The transverse-field Ising model on a 13-site fragment of the face-centred cubic lattice, at Γ = 2

With Pauli matrices on 13 sites, H = C − Γ Σ Xᵢ and C = Σ J ZᵢZⱼ over 26 bonds:
J = 2 on 1–3, 2–4, 4–10, 4–12, 5–11, 6–9, 7–12, 8–11, 12–13
J = 1 on 3–5, 3–8, 3–9, 3–11, 4–7, 6–11, 9–12, 9–13, 10–12
J = −1 on 3–6, 4–6, 4–9, 5–8, 6–12, 7–10, 9–11, 11–13
Bound the lowest energy E₀.

Bounds are rounded outwards (lower ones down, upper ones up), and the values g(b) are rounded down before they are summed. Errors come from the printed bounds.

C is least, −23, in 2 configurations, such as {3,4,5,6,8,12} down, which frustrates 3–5, 3–8, 4–9, 4–12, 9–13. So −23 − 13×2 = −49 ≤ E₀ ≤ −26, the energy with every X = 1. Give each site half of its bonds' energy, of size at most ½Σ|J|. Xᵢ anticommutes with that, so E₀ ≥ −2×√(2² + 1²) − 5×√(2² + 2²) − √(2² + 3²) − 2×√(2² + 3.5²) − √(2² + 4²) − 2×√(2² + 4.5²) ≥ −44.604. That ignores frustration. Sharing out only 0.6C, and bounding the rest by C's minimum, E₀ ≥ −0.4×23 − 2×√(2² + 0.6²) − 5×√(2² + 1.2²) − √(2² + 1.8²) − 2×√(2² + 2.1²) − √(2² + 2.4²) − 2×√(2² + 2.7²) ≥ −43.373.

No off-diagonal element is positive, so E₀ ≥ min Hψ/ψ over configurations, for any ψ > 0 (Barta). Take ψ = r^(C/2) with r = 0.8293. If flipping site i raises C by 2bᵢ, then Hψ/ψ = Σ g(bᵢ) with g(b) = −b/2 − 2×0.8293ᵇ, which is at least −4.872 at b = 9, −4.448 at 8, −4.04 at 7, −3.651 at 6, −3.285 at 5, −2.946 at 4, −2.641 at 3, −2.376 at 2, −2.159 at 1, −2 at 0, −1.912 at −1, −1.909 at −2, −2.007 at −3, −2.229 at −4, −2.599 at −5, −3.149 at −6, −3.914 at −7, −4.94 at −8, −6.281 at −9. The worst configuration at 7 of the 24 values of C:
C | configurations | down spins of the worst | Hψ/ψ
−23 | 2 | {3,4,5,6,8,12} | g(8) + g(6) + g(5) + 2g(4) + 3g(3) + 5g(2) ≥ −37.079
−21 | 8 | {2,3,5,6,8,12} | g(9) + g(8) + g(5) + g(4) + g(3) + 6g(2) + g(1) + g(0) ≥ −36.607
−19 | 28 | {1,3,4,5,6,8,12} | g(8) + g(6) + g(5) + 2g(4) + 2g(3) + 4g(2) + g(−1) + g(−2) ≥ −35.883
−7 | 590 | {3,4,5,6,8,11,12} | g(5) + 3g(4) + g(3) + 2g(2) + 2g(1) + g(0) + 2g(−2) + g(−8) ≥ −34.592
1 | 902 | {3,5,6,8} | g(8) + 2g(3) + 4g(2) + 4g(−2) + g(−7) + g(−9) ≥ −37.065
9 | 408 | {1,6,9,11} | g(4) + 3g(2) + 2g(1) + 4g(−2) + g(−6) + g(−7) + g(−9) ≥ −35.372
23 | 2 | {1,3,5,6,8,9,11} | g(−1) + 7g(−2) + g(−4) + g(−5) + g(−6) + g(−7) + g(−9) ≥ −33.447
The other 17 values of C give at least −36.068, so Barta's bound is E₀ ≥ −37.079.

The eigenvector certifies −32.82273 ≤ E₀ ≤ −32.82272. It has mean X ≈ 0.74, and weight ≈ 0.055 on the 2 minima of C. Optimized Barta and Rayleigh bounds, with sizes counted after symmetry, and errors from that upper end relative to the 6.82272 that it gains below −26:
  log ψ ∝ C (1 parameter): −37.071 (62%) and −32.410 (6.0%)
  a weight per bond (24 parameters, 0.1 s): −34.627 (26%) and −32.601 (3.2%)
  + ZᵢZⱼ at distance 2 (49 parameters, 0.5 s): −33.674 (12%) and −32.774 (0.71%)
  + all ZᵢZⱼ (67 parameters, 0.5 s): −33.535 (10%) and −32.790 (0.48%)
  + any function of each bᵢ (104 parameters, 6 s): −33.099 (4.0%) and −32.812 (0.16%)
Minimizing ⟨H⟩ subject only to ⟨O†O⟩ ≥ 0 needs no enumeration. It gives −33.851 (15%; 213 moments) with O spanned by 1 and single Paulis and −33.851 (15%; 623 moments, 0.1 s) with bond ZZ too.

The two simple lower bounds at other fields, each retuned, with wC shared out among the sites and the rest bounded by C's minimum:
Γ | w | anticommutation ≥ | r | Barta ≥ | E₀ ≤
0.25 | 0.1 | −25.60 | 0.632 | −23.82 | −23.14
1 | 0.3 | −33.19 | 0.758 | −28.39 | −25.35
3 | 0.9 | −53.56 | 0.8694 | −47.45 | −43.50
10 | 1 | −135.43 | 0.9527 | −132.98 | −131.32